The saturation field of the spin-½ Heisenberg triangular tube

Each cell n ∈ ℤ has spins aₙ, bₙ and cₙ of length ½ (ħ = 1), and

H = H₀ − h Sᶻ_total, with H₀ = Σₙ [aₙ·aₙ₊₁ + bₙ·bₙ₊₁ + cₙ·cₙ₊₁ + aₙ·bₙ + bₙ·cₙ + aₙ·cₙ].

Bracket h_sat, the least h at which the polarized state is a ground state.

Upper bounds are rounded up, after adding a tiny safety margin.

The polarized state has ⟨H₀⟩ = 1.5 per cell. A magnon (one spin lowered by a step) of momentum k costs an eigenvalue of h + T, where the Hermitian matrix T has

T_aa = −2 + cos k, T_bb = −2 + cos k, T_cc = −2 + cos k, T_ab = 0.5, T_ac = 0.5, T_bc = 0.5.

With u = cos k, det(h + T) = (h + u − 1)(h + u − 2.5)². This is h(h − 1.5)² at k = 0 and (h − 2)(h − 3.5)² at k = π. Over all k, the largest root in h occurs at k = π. Below it a magnon lowers the energy, so h_sat ≥ h₁ = 3.5, where det(h + T) = (u + 1)²(u + 2.5).

For each spin let ν = ½ − Sᶻ and β = S⁺. Then, summing the quadratic form over sites, H = const + β†(h + T)β + V, with

V = Σₙ [ν(aₙ)ν(aₙ₊₁) + ν(bₙ)ν(bₙ₊₁) + ν(cₙ)ν(cₙ₊₁) + ν(aₙ)ν(bₙ) + ν(bₙ)ν(cₙ) + ν(aₙ)ν(cₙ)].

Every part is nonnegative at h₁, so h_sat = h₁ exactly.

For comparison, H is the sum of the translates of

K = a₁·a₂ + b₁·b₂ + c₁·c₂ + (1/2) (a₁·b₁ + a₂·b₂ + b₁·c₁ + b₂·c₂ + a₁·c₁ + a₂·c₂) − h[(1/2) (aᶻ₁ + aᶻ₂ + bᶻ₁ + bᶻ₂ + cᶻ₁ + cᶻ₂)],

whose polarized state lies below all its states with 1, 2, 3 and 4 magnons beyond h ≈ 3.50000, 3.069, 2.667 and 1.534 respectively (no larger number needs more than the highest of these), so h_sat ≤ 3.50001.

With coupling g on aₙ·cₙ, the cluster a₁…b₃ confirms each h₁ as h_sat to 0.00001:

g | h₁ | reached at
−1 | 3.5 | k = π
0.25 | 3.5 | k = π
0.5 | 3.5 | k = π
1.5 | 4 | k = π
2 | 4.5 | k = π
3 | 5.5 | k = π